Is the CCSD density matrix that of any state? The H₆²⁺ prism at 3 Å, (4e, 6o)

The 6 protons form a triangular prism, whose edges all have the length 3 Å. H is the Coulomb Hamiltonian of 4 electrons in the 6 natural orbitals of a ¹A₁ CASSCF/cc-pVDZ solution. This finite model is defined by its integrals in double precision, and its lower bounds say nothing about the continuum.

Orbitals (C2v labels; main atomic weights):
1 (a₁), 2 (b₂): σ
3 (a₁): mixed; H3/H6 1s 66%, H1/H2/H4/H5 1s 33%
4 (b₁): mixed; H1/H2/H4/H5 1s 99%
5 (a₂): σ*
6 (b₂): σ*; H3/H6 1s 66%, H1/H2/H4/H5 1s 33%

The determinant Φ with occupations |220000⟩ lies at −1.6761 hartree. E is H's lowest singlet eigenvalue, in millihartree (mEh) from there, and −E will be called the correlation energy. Which positivity conditions do the CCSD moments break, and does that take the CCSD energy below E?

Energy bounds are rounded outwards (lower ones down, upper ones up), and the Hartree–Fock, MP2, CCSD and CCSD(T) energies towards E. The bounds' gaps, and the percentages that follow, come from the printed numbers.

⟨H⟩ is linear in the one- and two-electron density matrices (the moments), so its minimum under conditions that every state obeys is a lower bound, here certified in interval arithmetic. The minimizing moments are called the optimum. With annihilators a, occupations n = a†a and their total N, ⟨B†B⟩ ≥ 0 for any linear combination B of monomials aa (D), a†a† (Q) or a†a (G). For aaa (T1) or a†aa (T2), the three-electron terms cancel in ⟨B†B + BB†⟩ ≥ 0. The moments are spin-invariant, and obey the sum rules ⟨X(N − 4)⟩ = ⟨XS_z⟩ = 0 for X = 1 or a†a.

Full CI (33 ¹A₁ functions) gives a state Ψ with the leading weights |220000⟩ 0.539, |110110⟩ 0.090, |111001⟩ 0.090, |202000⟩ 0.033, |200200⟩ 0.033, |001111⟩ 0.031. Another singlet lies only about 19 mEh higher, so an optimum may resemble a mixture of states more than Ψ. Ψ proves E ≤ −240.17 and is numerically exact, so a lower bound's gap to that is its own slack. MP2, CCSD (iterated from the CISD amplitudes) and CCSD(T) are floating-point values for the same H, on the restricted Hartree–Fock solution that Φ relaxes to. Its HOMO–LUMO gap is 0.19 hartree. In mEh from Φ, it lies at 0.00, MP2 at −197.54, CCSD at −234.07 and CCSD(T) at −237.38.

The CCSD moments are symmetrized matrix elements between its left (Λ) and right states. They obey the sum rules and give its energy, but since the two states differ, squares need not be positive. Like the optima, they are uncertified. In this selection, n with no arrow counts both spins, and S is an orbital's spin.
rounded mean of | Ψ | CCSD | DQG+T1+T2 | DQG
n₁ | 1.472 | 1.554 | 1.427 | 1.492
n₂ | 1.428 | 1.476 | 1.281 | 1.271
n₃, n₄ | 0.324 | 0.266 | 0.409 | 0.410
n₅, n₆ | 0.226 | 0.219 | 0.238 | 0.209
a†₃↑a†₃↓a₂↓a₂↑ | −0.172 | −0.188 | −0.142 | −0.157
a†₃↑a†₃↓a₁↓a₁↑ | −0.162 | −0.135 | −0.137 | −0.169
a†₅↑a†₅↓a₂↓a₂↑ | −0.128 | −0.127 | −0.109 | −0.107
S₁·S₂ | −0.125 | −0.177 | −0.110 | −0.094
S₃·S₆ | −0.081 | −0.089 | −0.074 | −0.091

An eigenvalue is the least value of a condition's mean square over B with coefficients of norm 1. For the CCSD moments:
condition | eigenvalue | its operator B
D | −0.0044 | 0.64 a₅↓a₅↑ + 0.64 a₆↓a₆↑ − 0.26 a₃↓a₃↑ − 0.26 a₄↓a₄↑ + 0.18 a₁↓a₁↑ + …
Q | −0.0024 | 0.80 a†₁↑a†₁↓ − 0.60 a†₂↑a†₂↓ + …
G | −0.0032 | 0.66 a†₁↑a₅↑ + 0.66 a†₁↓a₅↓ + 0.15 a†₅↑a₁↑ + 0.15 a†₅↓a₁↓ − 0.15 a†₄↑a₂↑ + …
T1 | −0.0029 | 0.87 a₆↑a₁↓a₁↑ − 0.35 a₆↑a₂↓a₂↑ + 0.22 a₃↑a₂↑a₁↓ − 0.17 a₃↑a₂↓a₁↑ + 0.12 a₆↑a₅↓a₅↑ + …
T2 | −0.026 | 0.30 n₃↓a₂↑ + 0.30 n₄↓a₂↑ + 0.29 n₃↑a₂↑ + 0.29 n₄↑a₂↑ + 0.25 n₅↑a₂↑ + …

CCSD violates D, for example on orbitals 1 [σ], 3 [mixed] and 5 [σ*]. Take B₁ = a₁↓a₁↑, B₂ = a₃↓a₃↑ and B₃ = a₅↓a₅↑.
rounded mean of | Ψ | CCSD
B₁†B₁ = n₁↑n₁↓ | 0.6421 | 0.6577
B₂†B₂ = n₃↑n₃↓ | 0.0949 | 0.0731
B₃†B₃ = n₅↑n₅↓ | 0.0458 | 0.0497
B₁†B₂ = a†₁↑a†₁↓a₃↓a₃↑ | −0.1623 | −0.1353
B₁†B₃ = a†₁↑a†₁↓a₅↓a₅↑ | −0.1133 | −0.1520
B₂†B₃ = a†₃↑a†₃↓a₅↓a₅↑ | 0.0588 | 0.0594
For B = B₁ − 4B₂ + 7B₃, the last column gives ⟨B†B⟩ = 0.6577 + 16×0.0731 + 49×0.0497 + 8×0.1353 − 14×0.1520 − 56×0.0594 = −0.1094, against 0.8241 in Ψ.

CCSD violates Q, for example on orbitals 1, 2 [σ] and 5 [σ*]. Take B₁ = a†₅↑a†₅↓, B₂ = a†₂↑a†₂↓ and B₃ = a†₁↑a†₁↓.
rounded mean of | Ψ | CCSD
B₁†B₁ = (1−n₅↑)(1−n₅↓) = 1 − n₅↑ − n₅↓ + n₅↑n₅↓ | 0.820120 | 0.830790
B₂†B₂ = (1−n₂↑)(1−n₂↓) = 1 − n₂↑ − n₂↓ + n₂↑n₂↓ | 0.186088 | 0.142377
B₃†B₃ = (1−n₁↑)(1−n₁↓) = 1 − n₁↑ − n₁↓ + n₁↑n₁↓ | 0.169829 | 0.103289
B₁†B₂ = a₅↓a₅↑a†₂↑a†₂↓ = a†₂↑a†₂↓a₅↓a₅↑ | −0.127584 | −0.127097
B₁†B₃ = a₅↓a₅↑a†₁↑a†₁↓ = a†₁↑a†₁↓a₅↓a₅↑ | −0.113274 | −0.152020
B₂†B₃ = a₂↓a₂↑a†₁↑a†₁↓ = a†₁↑a†₁↓a₂↓a₂↑ | 0.088650 | 0.119595
For B = 2B₁ − 25B₂ + 32B₃, the last column gives ⟨B†B⟩ = 4×0.830790 + 625×0.142377 + 1024×0.103289 + 100×0.127097 − 128×0.152020 − 1600×0.119595 = −0.024139, against 149.909704 in Ψ.

CCSD violates G, for example on orbitals 1, 2 [σ], 4 [mixed] and 5 [σ*]. Take B₁ = a†₅↓a₁↓, B₂ = a†₄↓a₂↓ and B₃ = a†₁↑a₅↑.
rounded mean of | Ψ | CCSD
B₁†B₁ = n₁↓(1−n₅↓) = n₁↓ − n₁↓n₅↓ | 0.6879 | 0.7223
B₂†B₂ = n₂↓(1−n₄↓) = n₂↓ − n₂↓n₄↓ | 0.6559 | 0.6813
B₃†B₃ = (1−n₁↑)n₅↑ = n₅↑ − n₁↑n₅↑ | 0.0646 | 0.0546
B₁†B₂ = a†₁↓a₅↓a†₄↓a₂↓ = −a†₁↓a†₄↓a₅↓a₂↓ | −0.0365 | −0.0635
B₁†B₃ = a†₁↓a₅↓a†₁↑a₅↑ = a†₁↑a†₁↓a₅↓a₅↑ | −0.1133 | −0.1520
B₂†B₃ = a†₂↓a₄↓a†₁↑a₅↑ = −a†₁↑a†₂↓a₅↑a₄↓ | 0.1245 | 0.1419
For B = B₁ − B₂ + 5B₃, the last column gives ⟨B†B⟩ = 0.7223 + 0.6813 + 25×0.0546 + 2×0.0635 − 10×0.1520 − 10×0.1419 = −0.0434, against 0.6538 in Ψ.

CCSD violates T1, for example on orbitals 1, 2 [σ] and 5, 6 [σ*]. Take B₁ = a₆↓a₆↑a₅↑, B₂ = a₅↑a₂↓a₂↑ and B₃ = a₅↑a₁↓a₁↑ (braces are anticommutators).
rounded mean of | Ψ | CCSD
{B₁†, B₁} = n₅↑n₆↑n₆↓ + (1−n₅↑)(1−n₆↑)(1−n₆↓) = 1 − n₅↑ − n₆↑ − n₆↓ + n₅↑n₆↑ + n₅↑n₆↓ + n₆↑n₆↓ | 0.7365 | 0.7213
{B₂†, B₂} = n₂↑n₂↓n₅↑ + (1−n₂↑)(1−n₂↓)(1−n₅↑) | 0.1475 | 0.1479
{B₃†, B₃} = n₁↑n₁↓n₅↑ + (1−n₁↑)(1−n₁↓)(1−n₅↑) | 0.1428 | 0.0978
{B₁†, B₂} = [n₅↑ + (1−n₅↑)]a†₆↑a†₆↓a₂↓a₂↑ = a†₆↑a†₆↓a₂↓a₂↑ | −0.1276 | −0.1271
{B₁†, B₃} = [n₅↑ + (1−n₅↑)]a†₆↑a†₆↓a₁↓a₁↑ = a†₆↑a†₆↓a₁↓a₁↑ | −0.1133 | −0.1520
{B₂†, B₃} = [n₅↑ + (1−n₅↑)]a†₂↑a†₂↓a₁↓a₁↑ = a†₂↑a†₂↓a₁↓a₁↑ | 0.0886 | 0.1196
For B = B₁ − 7B₂ + 10B₃, the last column gives ⟨B†B + BB†⟩ = 0.7213 + 49×0.1479 + 100×0.0978 + 14×0.1271 − 20×0.1520 − 140×0.1196 = −0.2562, against 9.3604 in Ψ.

CCSD violates T2, for example on orbitals 2 [σ], 3 [mixed] and 6 [σ*]. Take B₁ = a†₂↓a₆↑a₃↑, B₂ = a†₃↓a₆↑a₂↑ and B₃ = a†₆↓a₃↑a₂↑.
rounded mean of | Ψ | CCSD
{B₁†, B₁} = (1−n₂↓)n₃↑n₆↑ + n₂↓(1−n₃↑)(1−n₆↑) = n₂↓ − n₂↓n₃↑ − n₂↓n₆↑ + n₃↑n₆↑ | 0.6314 | 0.6267
{B₂†, B₂} = n₂↑(1−n₃↓)n₆↑ + (1−n₂↑)n₃↓(1−n₆↑) | 0.0766 | 0.0767
{B₃†, B₃} = n₂↑n₃↑(1−n₆↓) + (1−n₂↑)(1−n₃↑)n₆↓ | 0.0593 | 0.0461
{B₁†, B₂} = −[n₆↑ + (1−n₆↑)]a†₃↑a†₃↓a₂↓a₂↑ = −a†₃↑a†₃↓a₂↓a₂↑ | 0.1719 | 0.1882
{B₁†, B₃} = [n₃↑ + (1−n₃↑)]a†₆↑a†₆↓a₂↓a₂↑ = a†₆↑a†₆↓a₂↓a₂↑ | −0.1276 | −0.1271
{B₂†, B₃} = −[n₂↑ + (1−n₂↑)]a†₆↑a†₆↓a₃↓a₃↑ = −a†₆↑a†₆↓a₃↓a₃↑ | −0.0539 | −0.0594
For B = B₁ − 8B₂ − 8B₃, the last column gives ⟨B†B + BB†⟩ = 0.6267 + 64×0.0767 + 64×0.0461 − 16×0.1882 + 16×0.1271 − 128×0.0594 = −0.0949, against 1.7210 in Ψ.

The lower bounds L are:
conditions | L | gap over −E | seconds
DQ | −378.77 | 58% | 0.02
DQG | −253.46 | 5.5% | 0.03
DQG+T1 | −253.22 | 5.4% | 0.05
DQG+T1+T2 | −243.58 | 1.4% | 0.2
Each comes with an identity ⟨H⟩ − L = a sum of squares, which holds for any moments that obey the sum rules. Split by condition, the certificates found give, in mEh:
certificate | moments | D | Q | G | T1 | T2 | rounding | ⟨H⟩ − L
DQ | Ψ | 122.47 | 16.12 | – | – | – | 0.01 | 138.60
DQ | CCSD | 129.40 | 15.31 | – | – | – | −0.01 | 144.70
DQG | Ψ | 1.44 | 0.00 | 11.84 | – | – | 0.01 | 13.29
DQG | CCSD | 1.87 | 0.00 | 17.52 | – | – | 0.00 | 19.39
DQG+T1 | Ψ | 1.65 | 0.00 | 10.67 | 0.71 | – | 0.02 | 13.05
DQG+T1 | CCSD | 2.22 | 0.00 | 16.33 | 0.60 | – | 0.00 | 19.15
DQG+T1+T2 | Ψ | 0.13 | 0.00 | 0.00 | 0.00 | 3.27 | 0.01 | 3.41
DQG+T1+T2 | CCSD | 0.20 | 0.00 | 0.00 | 0.00 | 9.32 | −0.01 | 9.51

CCSD is at least 6.10 mEh above E (about 2.5% of −E), although no state has its moments. CCSD(T) is at least 2.79 mEh above E (about 1.2% of −E). MP2 is at least 42.63 mEh above E (about 18% of −E).